Two-electron density-matrix bounds for cis-diazene (HNNH), (12e, 10o)

The model geometry is planar C2v, with these bond lengths in Å: N1–N2 1.23; N1–H1, N2–H2 1.04. Angle: H1–N1–N2 113°. Dihedral: H1–N1–N2–H2 0°. H is the Coulomb Hamiltonian of 12 electrons in the 10 natural orbitals of a ¹A₁ CASSCF/cc-pVDZ solution, with 2 inner orbitals (1 a₁, 1 b₂) kept full. This finite model is defined by its integrals in double precision, and its lower bounds say nothing about the continuum.

Orbitals (C2v labels; main atomic weights):
1 (a₁): σ(N1–N2); N 2s 73%, N 2p 21%
2 (b₂): mixed; N 2s 60%, N 2p 37%
3 (a₁): mixed; N 2p 75%, N 2s 12%
4 (b₂): mixed; N 2p 54%, H 1s 43%
5 (a₁): σ(N–H, N–N); N 2p 76%, H 1s 22%
6 (b₁): π(N1–N2); N 2p 99%
7 (a₂): π*(N1–N2); N 2p 99%
8 (a₁): σ*(N–H); H 1s 60%, N 2p 23%
9 (b₂): σ*(N–H, N–N); H 1s 40%, N 2p 34%
10 (b₂): σ*(N1–N2); N 2p 73%, N 2s 14%

The determinant Φ with occupations |2222220000⟩ lies at −109.9948 hartree. E is H's lowest singlet eigenvalue, in millihartree (mEh) from there, and −E will be called the correlation energy. How closely does each positivity condition bound E, and what does it forbid?

Energy bounds are rounded outwards (lower ones down, upper ones up). The gaps and percentages that follow come from the printed numbers, and are rounded down where marked ≥.

⟨H⟩ is linear in the one- and two-electron density matrices (the moments), so its minimum under conditions that every state obeys is a lower bound, here certified in interval arithmetic. The minimizing moments are called the optimum. With annihilators a, occupations n = a†a and their total N, ⟨B†B⟩ ≥ 0 for any linear combination B of monomials aa (D), a†a† (Q) or a†a (G). For aaa (T1) or a†aa (T2), the three-electron terms cancel in ⟨B†B + BB†⟩ ≥ 0. The moments are spin-invariant, and obey the sum rules ⟨X(N − 12)⟩ = ⟨XS_z⟩ = 0 for X = 1 or a†a. So the 12 electrons form 21 singlet and 45 triplet pairs, and the 8 holes 10 and 18. The 803 distinct moments fill blocks of these sizes.
operators | A₁ | A₂ | B₁ | B₂
D, Q, spin 0 | 22 | 8 | 8 | 17
D, Q, spin 1 | 12 | 8 | 8 | 17
G, spin 0 | 34 | 16 | 16 | 34
G, spin 1 | 34 | 16 | 16 | 34
T1, spin 1/2 | 100 | 65 | 65 | 100
T1, spin 3/2 | 32 | 28 | 28 | 32
T2, spin 1/2 | 304 | 196 | 196 | 304
T2, spin 3/2 | 132 | 93 | 93 | 132

H couples Φ by V = 184 mEh to a function with occupations |2222202000⟩ that lies Δ = 778 above it, so those two alone reach about Δ/2 − √(V² + Δ²/4) = −41. Full CI (3,620 ¹A₁ functions) gives a state Ψ with the leading weights |2222220000⟩ 0.919, |2222202000⟩ 0.029, |2222111001⟩ 0.0073, |2212211010⟩ 0.0046, |2221120110⟩ 0.0043, |2211220110⟩ 0.0037 and occupations 1.997, 1.990, 1.980, 1.973, 1.973, 1.920, 0.087, 0.028, 0.028, 0.025. Ψ proves E ≤ −147.247 and is numerically exact, so a lower bound's gap to that is its own slack. Among cheaper upper bounds, CISD (102 functions) gives −138.0, CISDT (479 functions) gives −139.1 and CISDTQ (1,449 functions) gives −147.02.

In the ladder, Pauli caps each spin orbital at one electron. An eigenvalue is the least value of a condition's mean square over B with coefficients of norm 1, and the last column has those below −10⁻⁵ of the next two conditions, at each optimum.
conditions | E ≥ | gap | gap over −E | seconds | eigenvalues
D | −13480 | 13332.753 | 9055% | 0.2 | Q −4.8, G −29
D+Pauli | −9851 | 9703.753 | 6590% | 0.3 | Q −1.0, G −8.5
DQ | −1467 | 1319.753 | 896% | 0.3 | G −2.4, T1 −0.44
DG | −205.0 | 57.753 | 39% | 0.5 | Q −0.099, T1 −0.091
DQG | −171.1 | 23.853 | 16% | 0.4 | T1 −0.0058, T2 −0.0096
DQG+T1 | −160.71 | 13.463 | 9.1% | 1.1 | T2 −0.0056
DQG+T2 | −148.040 | 0.793 | 0.54% | 9.3 | –
DQG+T1+T2 | −148.039 | 0.792 | 0.54% | 9.9 | –

D alone lets orbital 2 [mixed] hold 4.12 electrons, and Pauli closes 27% of the D gap.

The D+Pauli optimum violates Q, for example on orbital 2 [mixed]. For B = a†₂↑a†₂↓, B†B = (1−n₂↑)(1−n₂↓) = 1 − n₂↑ − n₂↓ + n₂↑n₂↓ has the mean 0.003 in Ψ, but −0.812 in that optimum. In all, Q closes 86% of the D+Pauli gap. Imposing this inequality alone gives E ≥ −9834, or 0.2% of the gain from Q.

The DQ optimum violates G, for example on orbitals 6 [π(N1–N2)] and 7 [π*(N1–N2)]. Take B₁ = a†₇↑a₆↑ and B₂ = a†₇↓a₆↓.
rounded mean of | Ψ | DQ
B₁†B₁ = n₆↑(1−n₇↑) = n₆↑ − n₆↑n₇↑ | 0.955 | −0.136
B₂†B₂ = n₆↓(1−n₇↓) = n₆↓ − n₆↓n₇↓ | 0.955 | −0.136
B₁†B₂ = a†₆↑a₇↑a†₇↓a₆↓ = −a†₆↑a†₇↓a₇↑a₆↓ | 0.006 | −0.331
The last column's −0.136 for B₁ is already impossible, and the cross term makes it worse. For B = B₁ + B₂, ⟨B†B⟩ = −0.136 − 0.136 − 2×0.331 = −0.934, against 1.922 in Ψ. In all, G closes 98% of the DQ gap. Imposing this 2×2 block alone gives E ≥ −1463, or 0.3% of the gain from G. All of G on these 2 orbitals gives E ≥ −1452, or 1.2% of that gain.

The DG optimum violates Q, for example on orbitals 2 [mixed], 6 [π(N1–N2)] and 7 [π*(N1–N2)]. Take B₁ = a†₇↑a†₇↓, B₂ = a†₆↑a†₆↓ and B₃ = a†₂↑a†₂↓.
rounded mean of | Ψ | DG
B₁†B₁ = (1−n₇↑)(1−n₇↓) = 1 − n₇↑ − n₇↓ + n₇↑n₇↓ | 0.948 | 0.897
B₂†B₂ = (1−n₆↑)(1−n₆↓) = 1 − n₆↑ − n₆↓ + n₆↑n₆↓ | 0.031 | 0.038
B₃†B₃ = (1−n₂↑)(1−n₂↓) = 1 − n₂↑ − n₂↓ + n₂↑n₂↓ | 0.003 | 0.013
B₁†B₂ = a₇↓a₇↑a†₆↑a†₆↓ = a†₆↑a†₆↓a₇↓a₇↑ | −0.171 | −0.210
B₁†B₃ = a₇↓a₇↑a†₂↑a†₂↓ = a†₂↑a†₂↓a₇↓a₇↑ | −0.052 | −0.140
B₂†B₃ = a₆↓a₆↑a†₂↑a†₂↓ = a†₂↑a†₂↓a₆↓a₆↑ | 0.010 | −0.011
For B = B₁ + 2B₂ + 2B₃, the last column gives ⟨B†B⟩ = 0.897 + 4×0.038 + 4×0.013 − 4×0.210 − 4×0.140 − 8×0.011 = −0.387, against 0.272 in Ψ. In all, Q closes 59% of the DG gap. Imposing this 3×3 block alone gives E ≥ −201.4, or 11% of the gain from Q. All of Q on these 3 orbitals gives E ≥ −199.8, or 15% of that gain.

The DQG optimum violates T1, for example on orbitals 3, 4 [mixed] and 9 [σ*(N–H, N–N)]. For B = a₉↑a₄↑a₃↑ (braces are anticommutators), {B†, B} = n₃↑n₄↑n₉↑ + (1−n₃↑)(1−n₄↑)(1−n₉↑) = 1 − n₃↑ − n₄↑ − n₉↑ + n₃↑n₄↑ + n₃↑n₉↑ + n₄↑n₉↑ has the mean 0.0020 in Ψ, but −0.0014 in that optimum. In all, T1 closes 44% of the DQG gap. Imposing this inequality alone gains next to nothing. All of T1 on these 3 orbitals gains next to nothing.

The DQG optimum violates T2, for example on orbitals 5 [σ(N–H, N–N)], 6 [π(N1–N2)] and 7 [π*(N1–N2)]. Take B₁ = a†₅↓a₇↓a₆↑ and B₂ = a†₅↑a₇↑a₆↑.
rounded mean of | Ψ | DQG
{B₁†, B₁} = (1−n₅↓)n₆↑n₇↓ + n₅↓(1−n₆↑)(1−n₇↓) = n₅↓ − n₅↓n₆↑ − n₅↓n₇↓ + n₆↑n₇↓ | 0.0066 | 0.0055
{B₂†, B₂} = (1−n₅↑)n₆↑n₇↑ + n₅↑(1−n₆↑)(1−n₇↑) | 0.0018 | 0.0003
{B₁†, B₂} = −[n₆↑ + (1−n₆↑)]a†₅↑a†₇↓a₇↑a₅↓ = −a†₅↑a†₇↓a₇↑a₅↓ | −0.0010 | −0.0031
In the last column the cross term's size exceeds the Cauchy–Schwarz limit √(0.0055×0.0003) = 0.0013. For B = B₁ + 2B₂, ⟨B†B + BB†⟩ = 0.0055 + 4×0.0003 − 4×0.0031 = −0.0057, against 0.0098 in Ψ. In all, T2 closes 97% of the DQG gap. Imposing this 2×2 block alone gains next to nothing. All of T2 on these 3 orbitals gains next to nothing.

The DQG+T1 optimum violates T2, for example on orbitals 1 [σ(N1–N2)] and 2, 3 [mixed]. Take B₁ = a†₂↓a₃↑a₁↑, B₂ = a†₁↓a₃↑a₂↑ and B₃ = a†₁↓a₂↑a₁↑.
rounded mean of | Ψ | DQG+T1
{B₁†, B₁} = n₁↑(1−n₂↓)n₃↑ + (1−n₁↑)n₂↓(1−n₃↑) = n₂↓ − n₁↑n₂↓ + n₁↑n₃↑ − n₂↓n₃↑ | 0.0047 | 0.0078
{B₂†, B₂} = (1−n₁↓)n₂↑n₃↑ + n₁↓(1−n₂↑)(1−n₃↑) | 0.0012 | 0.0013
{B₃†, B₃} = n₁↑(1−n₁↓)n₂↑ + (1−n₁↑)n₁↓(1−n₂↑) | 0.0006 | 0.0001
{B₁†, B₂} = −[n₃↑ + (1−n₃↑)]a†₁↑a†₁↓a₂↓a₂↑ = −a†₁↑a†₁↓a₂↓a₂↑ | −0.0014 | −0.0029
{B₁†, B₃} = [n₁↑ + (1−n₁↑)]a†₁↓a†₃↑a₂↓a₂↑ = a†₁↓a†₃↑a₂↓a₂↑ | −0.0001 | −0.0009
{B₂†, B₃} = −[(1−n₁↓)n₂↑ − n₁↓(1−n₂↑)]a†₃↑a₁↑ = (n₁↓ − n₂↑)a†₃↑a₁↑ | 0.0000 | −0.0006
For B = B₁ + 2B₂ + 2B₃, the last column gives ⟨B†B + BB†⟩ = 0.0078 + 4×0.0013 + 4×0.0001 − 4×0.0029 − 4×0.0009 − 8×0.0006 = −0.0066, against 0.0059 in Ψ. In all, T2 closes 94% of the DQG+T1 gap. Imposing this 3×3 block alone gives E ≥ −160.67, or 0.3% of the gain from T2. All of T2 on these 3 orbitals gives E ≥ −160.67, or 0.3% of that gain.

The optima's moments, here and above, are uncertified. In this selection, n with no arrow counts both spins, and S is an orbital's spin.
rounded mean of | Ψ | DQG+T1+T2 | DQG+T1 | DQG | DQ
n₁ | 1.997 | 1.997 | 1.994 | 1.992 | 1.631
n₂ | 1.990 | 1.989 | 1.983 | 1.979 | 1.469
n₃ | 1.980 | 1.980 | 1.978 | 1.976 | 1.468
n₄ | 1.973 | 1.972 | 1.964 | 1.964 | 1.352
n₅ | 1.973 | 1.972 | 1.971 | 1.970 | 1.454
n₆ | 1.920 | 1.920 | 1.915 | 1.910 | 1.287
n₇ | 0.087 | 0.087 | 0.102 | 0.115 | 0.948
n₈ | 0.028 | 0.029 | 0.034 | 0.032 | 0.958
n₉ | 0.028 | 0.028 | 0.031 | 0.030 | 0.718
n₁₀ | 0.025 | 0.026 | 0.029 | 0.032 | 0.714
a†₇↑a†₇↓a₆↓a₆↑ | −0.171 | −0.170 | −0.174 | −0.176 | −0.447
a†₈↑a†₈↓a₄↓a₄↑ | −0.058 | −0.059 | −0.059 | −0.070 | 0.057
a†₉↑a†₉↓a₄↓a₄↑ | −0.053 | −0.053 | −0.062 | −0.067 | −0.042
S₆·S₇ | −0.009 | −0.009 | −0.009 | −0.010 | 0.496
S₅·S₁₀ | −0.007 | −0.006 | −0.007 | −0.009 | −0.205

So −148.039 ≤ E ≤ −147.247. CISD provably holds at least 138.0/171.1 ≥ 80.6% of the correlation energy by DQG, and 138.0/148.039 ≥ 93.2% by DQG+T1+T2.